Frustration among twelve commuting Pauli strings on five qubits

Each site has a spin ½ with Pauli matrices X, Y, Z, and a string is a product of these. Using the relations among its commuting terms, find the lowest eigenvalue E₀ of
  (a) H = −X₂X₃ − X₄X₅ + X₁X₂X₄ + X₁X₂X₅ + 2X₁X₃X₄ + 3X₁X₃X₅ − 3Z₁Z₄Z₅ − 2Y₁Y₂Z₃X₄ − 3Y₁Y₂Z₃X₅ − 2Y₁X₂Y₄Z₅ − 2Y₁X₃Z₄Y₅ − 3Z₂Z₃Y₄Y₅
  (b) H = 2Z₂Z₃ + 2X₄X₅ − Z₁X₂X₃ − 2Z₁Y₂Y₃ − X₁Z₂X₄ − X₁Z₂X₅ − 2X₁Z₃X₅ − Z₁Y₄Y₅ − 2Z₁Z₄Z₅ − Y₁X₂Y₃X₄ + Y₁Z₃Y₄Z₅ + X₂X₃Z₄Z₅
  (c) H = 4Z₂Y₃ − 4Z₄X₅ − 5X₁X₂Z₃ − 2Z₁Z₂Z₄ − 2Z₁Z₂X₅ − 4Z₁Y₃X₅ − 5X₁X₄Y₅ + 2Y₁Y₂Z₃Z₄ + 2Y₁Y₂Z₃X₅ − 3Y₁Z₂X₄Z₅ − 5Y₂X₃Y₄Z₅ − 2X₂Z₃Y₄Z₅

(a) Give each string the sign that H favours: g₁ = X₂X₃, g₂ = X₄X₅, g₃ = −X₁X₂X₄, g₄ = −X₁X₂X₅, g₅ = −X₁X₃X₄, g₆ = −X₁X₃X₅, g₇ = Z₁Z₄Z₅, g₈ = Y₁Y₂Z₃X₄, g₉ = Y₁Y₂Z₃X₅, g₁₀ = Y₁X₂Y₄Z₅, g₁₁ = Y₁X₃Z₄Y₅, g₁₂ = Z₂Z₃Y₄Y₅. With the projectors uₖ = (1 − gₖ)/2,
  H = −24 + 2u₁ + 2u₂ + 2u₃ + 2u₄ + 4u₅ + 6u₆ + 6u₇ + 4u₈ + 6u₉ + 4u₁₀ + 4u₁₁ + 6u₁₂.

Where a product is −1, at least one factor is −1. Among the frustrated products are
  g₉g₁₀g₁₂ = (−Z₂Z₃Y₄Y₅)(Z₂Z₃Y₄Y₅) = −1, so u₉ + u₁₀ + u₁₂ ≥ 1
  g₄g₇g₈g₁₂ = (Y₁X₂Z₄Y₅)(Y₁Y₂Z₃X₄)(Z₂Z₃Y₄Y₅) = (−Z₂Z₃Y₄Y₅)(Z₂Z₃Y₄Y₅) = −1, so u₄ + u₇ + u₈ + u₁₂ ≥ 1
With weights 4 and 2 they add up to 2u₄ + 2u₇ + 2u₈ + 4u₉ + 4u₁₀ + 6u₁₂ ≥ 6. No coefficient exceeds H's, so E₀ ≥ −24 + 6 = −18.

The strings g₁, g₂, g₃, g₇ and g₈ are independent, so some state has g₁ = g₂ = g₃ = g₇ = g₈ = 1. In it
  g₄ = g₂g₃ = 1
  g₅ = g₁g₃ = 1
  g₆ = g₁g₂g₃ = 1
  g₉ = g₂g₈ = 1
  g₁₀ = g₃g₇ = 1
  g₁₁ = g₁g₂g₃g₇ = 1
  g₁₂ = −g₂g₃g₇g₈ = −1
It pays for g₁₂, and has energy −24 + 6 = −18. The bounds meet, so E₀ = −18.

(b) Let g₁ = −Z₂Z₃, g₂ = −X₄X₅, g₃ = Z₁X₂X₃, g₄ = Z₁Y₂Y₃, g₅ = X₁Z₂X₄, g₆ = X₁Z₂X₅, g₇ = X₁Z₃X₅, g₈ = Z₁Y₄Y₅, g₉ = Z₁Z₄Z₅, g₁₀ = Y₁X₂Y₃X₄, g₁₁ = −Y₁Z₃Y₄Z₅, g₁₂ = −X₂X₃Z₄Z₅. Then
  H = −17 + 4u₁ + 4u₂ + 2u₃ + 4u₄ + 2u₅ + 2u₆ + 4u₇ + 2u₈ + 4u₉ + 2u₁₀ + 2u₁₁ + 2u₁₂.

Among the frustrated products are
  g₁g₆g₇ = (−X₁Z₃X₅)(X₁Z₃X₅) = −1, so u₁ + u₆ + u₇ ≥ 1
  g₃g₉g₁₂ = (X₂X₃Z₄Z₅)(−X₂X₃Z₄Z₅) = −1, so u₃ + u₉ + u₁₂ ≥ 1
  g₄g₅g₁₀ = (−Y₁X₂Y₃X₄)(Y₁X₂Y₃X₄) = −1, so u₄ + u₅ + u₁₀ ≥ 1
  g₇g₈g₁₁ = (Y₁Z₃Y₄Z₅)(−Y₁Z₃Y₄Z₅) = −1, so u₇ + u₈ + u₁₁ ≥ 1
With weights 2, 2, 2 and 2 they add up to 2u₁ + 2u₃ + 2u₄ + 2u₅ + 2u₆ + 4u₇ + 2u₈ + 2u₉ + 2u₁₀ + 2u₁₁ + 2u₁₂ ≥ 8, so E₀ ≥ −17 + 8 = −9.

The strings g₁, g₂, g₃, g₅ and g₈ are independent, so some state has g₁ = g₂ = g₃ = g₅ = g₈ = 1. In it
  g₄ = g₁g₃ = 1
  g₆ = −g₂g₅ = −1
  g₇ = g₁g₂g₅ = 1
  g₉ = g₂g₈ = 1
  g₁₀ = −g₁g₃g₅ = −1
  g₁₁ = −g₁g₂g₅g₈ = −1
  g₁₂ = −g₂g₃g₈ = −1
It pays for g₆, g₁₀, g₁₁ and g₁₂, and has energy −17 + 2 + 2 + 2 + 2 = −9. The bounds meet, so E₀ = −9.

(c) Let g₁ = −Z₂Y₃, g₂ = Z₄X₅, g₃ = X₁X₂Z₃, g₄ = Z₁Z₂Z₄, g₅ = Z₁Z₂X₅, g₆ = Z₁Y₃X₅, g₇ = X₁X₄Y₅, g₈ = −Y₁Y₂Z₃Z₄, g₉ = −Y₁Y₂Z₃X₅, g₁₀ = Y₁Z₂X₄Z₅, g₁₁ = Y₂X₃Y₄Z₅, g₁₂ = X₂Z₃Y₄Z₅. Then
  H = −40 + 8u₁ + 8u₂ + 10u₃ + 4u₄ + 4u₅ + 8u₆ + 10u₇ + 4u₈ + 4u₉ + 6u₁₀ + 10u₁₁ + 4u₁₂.

Among the frustrated products are
  g₁g₅g₆ = (−Z₁Y₃X₅)(Z₁Y₃X₅) = −1, so u₁ + u₅ + u₆ ≥ 1
  g₁g₂g₄g₆ = (−Z₂Y₃Z₄X₅)(Z₁Z₂Z₄)(Z₁Y₃X₅) = (−Z₁Y₃X₅)(Z₁Y₃X₅) = −1, so u₁ + u₂ + u₄ + u₆ ≥ 1
  g₂g₃g₇g₁₂ = (X₁X₂Z₃Z₄X₅)(X₁X₄Y₅)(X₂Z₃Y₄Z₅) = (−X₂Z₃Y₄Z₅)(X₂Z₃Y₄Z₅) = −1, so u₂ + u₃ + u₇ + u₁₂ ≥ 1
  g₃g₇g₉g₁₀ = (X₂Z₃X₄Y₅)(−Y₁Y₂Z₃X₅)(Y₁Z₂X₄Z₅) = (−Y₁Z₂X₄Z₅)(Y₁Z₂X₄Z₅) = −1, so u₃ + u₇ + u₉ + u₁₀ ≥ 1
With weights 4, 4, 4 and 4 they add up to 8u₁ + 8u₂ + 8u₃ + 4u₄ + 4u₅ + 8u₆ + 8u₇ + 4u₉ + 4u₁₀ + 4u₁₂ ≥ 16, so E₀ ≥ −40 + 16 = −24.

The strings g₁, g₂, g₃, g₄ and g₇ are independent, so some state has g₁ = g₃ = g₄ = g₇ = 1, g₂ = −1. In it
  g₅ = g₂g₄ = −1
  g₆ = −g₁g₂g₄ = 1
  g₈ = g₃g₄ = 1
  g₉ = g₂g₃g₄ = −1
  g₁₀ = −g₂g₄g₇ = 1
  g₁₁ = −g₁g₂g₃g₇ = 1
  g₁₂ = −g₂g₃g₇ = 1
It pays for g₂, g₅ and g₉, and has energy −40 + 8 + 4 + 4 = −24. The bounds meet, so E₀ = −24.